Delsarte–Yudin and Cohn–Woo three-point bounds for 32 axes on ℝP¹¹ with the Yukawa repulsion exp(−4r)/r

N = 32 undirected axes in ℝ¹² act as classical particles. Two at an angle θ have the distance r = sin θ. The energy E sums exp(−4r)/r over all 496 pairs, and E₀ is its minimum.

Bounds are rounded outwards (lower ones down, upper ones up). The percentages that pairs and triples leave or close come from the printed bounds.

Write exp(−4r)/r as f(t), with t = cos²θ. The zonal polynomials of ℝP¹¹ are P₁ = (12t − 1)/11, P₂ = (224t² − 84t + 3)/143, P₃ = (384t³ − 288t² + 48t − 1)/143, P₄ = (12672t⁴ − 14784t³ + 5040t² − 504t + 7)/2431, … By the addition theorem, each structure factor S_k = 1 + (1/16) Σ_pairs P_k(t) is a sum of squares. For h = Σ c_k P_k,
E = 512 c₀ − 16 h(1) + Σ_pairs (f − h) + 16 Σ_(k≥1) c_k S_k,
so E₀ ≥ 512 c₀ − 16 h(1) if h ≤ f and c₁, c₂, … ≥ 0.

Where should h touch f? The uniform moments are ⟨t^j⟩ = 1/12, 1/56, … If S₁ to S_m vanished, a particle's 31 partners would have Σ t^j = 32⟨t^j⟩ − 1 = 5/3, −3/7, … up to j = m. Rule m, the Gauss or Radau quadrature for these sums, puts w partners at each root t of a polynomial. As f's derivatives are nonnegative, its Hermite interpolant there is an h ≤ f. Each has c_k ≥ 0, and proves E₀ ≥ 16 Σ w f. The last column is the rule's own 1 + Σ w P_(m+1)(t), which no real configuration can make negative. All entries are calculated from the unrounded t and w.
m | polynomial | t (w) | f(t) | lower bound | S_(m+1)
1 | 93t − 5 | 0.054 (31) | 0.02100 | 10.4147 | 0.81
At m = 2, the rule has a root outside (0, 1). Rule 1 has S₃ = 1.2, S₄ = 0.90, S₅ = 1.0, S₆ = 0.98, S₇ = 1.0, and nothing negative up to k = 12, so by duality those degrees add nothing.

The tangent at t = 0.05 is, to 7 decimals,
h = 0.0207944 + 0.0536137(t − 0.05)
= 0.0181137 + 0.0536137t
= 0.0225815 + 0.0491459 P₁.
Here f − h = (t − 0.05)² f⁽²⁾(ξ)/2 ≥ 0, h(1) = 0.0717274 and E₀ ≥ 10.414.

Rule 1 needs equiangular axes with Σ_z (x·z)(z·y) = (8/3) x·y. Among the 30 triangles on a pair, positive minus negative products of cosines would number (2/3)/√t = 2.8752, so 16.4376 would be positive, which isn't an integer. About one particle, each of its partners would see others at azimuthal cosines 0.188 (×16.438), −0.302 (×13.562), so (from the unrounded values) their structure factors on S¹⁰ would start 0, 0, 0.96, 0.78, 1.14, 1.19.

For three distinct particles x, y, z let u = x·y, v = x·z, p = y·z − uv and q = (1 − u²)(1 − v²). The zonal polynomials of the azimuths about x become Q₀ = 1, Q₁ = p, Q₂ = (11p² − q)/10, Q₃ = (13p³ − 3pq)/10, Q₄ = (65p⁴ − 26p²q + q²)/40, Q₅ = (17p⁵ − 10p³q + pq²)/8, … Averaged over triples, for i, j of the parity of k, M_k[i, j] = 30⟨u^i v^j Q_k⟩ + ⟨u^(i+j) (1 − u²)^k⟩ is positive semidefinite, by the same addition theorem, and the Gram determinant requires q ≥ p². A semidefinite program adds this up to total degree D, and interval arithmetic verifies its bound.
D | moments | nearest shells t (w) with w > 0.06, uncertified | lower bound | seconds
8 | 14 | 0.05 (31) | no gain | 0.4
12 | 33 | 0.05 (31) | no gain | 0.6
16 | 63 | 0.05 (31) | no gain | 2.8
20 | 107 | 0.05 (31) | no gain | 11

The best of 1000 numerical descents has, numerically, 32 inequivalent sites, with t from 8×10⁻⁶ to 0.089. Its verified energy gives 10.4147 ≤ E₀ ≤ 10.4289. Random positions average 12.085, so the correlation energy (the amount that the upper bound saves) is 1.656. Pairs alone leave 0.86% of the correlation energy. Triples close 0% of that at D = 8, 0% at D = 12, 0% at D = 16 and 0% at D = 20, leaving 0.86%.